Casimir bounds for Cr₈ as an 8-site fragment of the simple cubic lattice

All 8 sites are Cr³⁺ (s = 3/2). H = Σ J Sᵢ·Sⱼ over 10 bonds (model values, cm⁻¹):
J = 8 on 1–2, 1–3, 1–6, 2–4, 2–7, 3–4, 3–5, 3–8, 6–7, 6–8
Bound E₀, the lowest of its 65,536 energies, by splitting H into solvable pieces.

Bounds are rounded outwards (lower ones down, upper ones up). Gaps, the slack and its shares come from the printed numbers.

If H is a sum of pieces, E₀ is at least the sum of their lowest eigenvalues. S(A) sums the spins on the sites A, so S(A)² = Σ s(s+1) + 2Σ Sᵢ·Sⱼ. Two such spins of sizes a and b, coupled to c (written a ⊗ b → c), have S(A)·S(B) = [c(c+1) − a(a+1) − b(b+1)]/2. Images are under (2 6)(4 8).

Minimizing each bond, E₀ ≥ −10×8×(3/2)×(3/2 + 1) = −300. That would need S₃·S(1,4,5,8) = −4×3.75 = −15, below its minimum −10.5.

A star is a site with some of its neighbours. A linear program shares the couplings among stars:
  8 S₃·S(1,4,5,8) ≥ −8×(3/2)×(6 + 1) = −84
  8 S₂·S(1,4,7) ≥ −8×(3/2)×(9/2 + 1) = −66; likewise S₆·S(1,7,8)
So E₀ ≥ −84 − 2×66 = −216. Bicliques such as S(1,4)·S(2,3) gain nothing.

Any state's mean energy bounds E₀ from above. A collinear state with 2, 3, 6 down satisfies every bond and gives −10×18 = −180. In a coupled state Sᵢ acts as gᵢS(A) (projection theorem), with g = 1 at first. Joining A to B adds the energy K times the product S(A)·S(B), where K = Σ J gᵢgⱼ over the bonds between them:
  Align S(1,7,8) to 9/2: g = 1/3.
  S(1,7,8) with S₆, 9/2 ⊗ 3/2 → 3: product (12 − 24.75 − 3.75)/2 = −8.25, K = 3×8×(1/3) = 8, energy −66; g scales by (24.75 − 8.25)/12 = 11/8 and −3/8.
  S(1,6,7,8) with S₄, 3 ⊗ 3/2 → 9/2: product (24.75 − 12 − 3.75)/2 = 4.5, K = 0, energy 0; g scales by (12 + 4.5)/24.75 = 2/3 and 1/3.
  S(1,4,6,7,8) with S₂, 9/2 ⊗ 3/2 → 3: product (12 − 24.75 − 3.75)/2 = −8.25, K = 2×8×(11/36) + 8×(1/3) = 68/9, energy −187/3; g scales by (24.75 − 8.25)/12 = 11/8 and −3/8.
  S(1,2,4,6,7,8) with S₅, 3 ⊗ 3/2 → 9/2: product (24.75 − 12 − 3.75)/2 = 4.5, K = 0, energy 0; g scales by (12 + 4.5)/24.75 = 2/3 and 1/3.
  S(1,2,4…8) with S₃, 9/2 ⊗ 3/2 → 3: product (12 − 24.75 − 3.75)/2 = −8.25, K = 2×8×(121/432) + 8×(11/36) + 8×(1/3) = 259/27, energy −2849/36.
So E₀ ≤ −66 − 187/3 − 2849/36 = −7469/36, with S = 3.

method | certified E₀ | relative gap to −212.01
10 bonds | ≥ −300.00 | 42%
+ 26 stars | ≥ −216.00 | 1.9%
+ 3 bicliques | ≥ −216.00 | 1.9%
+ mixtures of S(A)², S(B)², S(A)·S(B) (0.1 s) | ≥ −216.00 | 1.9%
SDP, ⟨O†O⟩ ≥ 0 for O linear in the spins (18 moments, <0.1 s) | ≥ −300.01 | 42%
SDP, O quadratic (244 moments, 0.1 s) | ≥ −212.38 | 0.17%
collinear | ≤ −180.00 | 15%
coupled | ≤ −207.47 | 2.1%
matrix-product state (59 multiplets kept, S = 3, 0.9 s) | ≤ −212.01 | 0

Uncertified ⟨Sᵢ·Sⱼ⟩, averaged over images, in the matrix-product state (coupled state in brackets): −2.63 (−2.64) on 1–2, −2.50 (−2.31) on 1–3, −2.74 (−2.75) on 2–4, −2.73 (−2.64) on 2–7, −2.58 (−2.42) on 3–4, −2.65 (−2.75) on 3–5. The last split's slack, −212.01 + 216 = 3.99, divides among its pieces by how far their means in that state (from unrounded correlations) exceed their minima:
piece | mean | minimum | share with images
8 S₂·S(1,4,7) | −64.78 | −66 | 61%
8 S₃·S(1,4,5,8) | −82.45 | −84 | 39%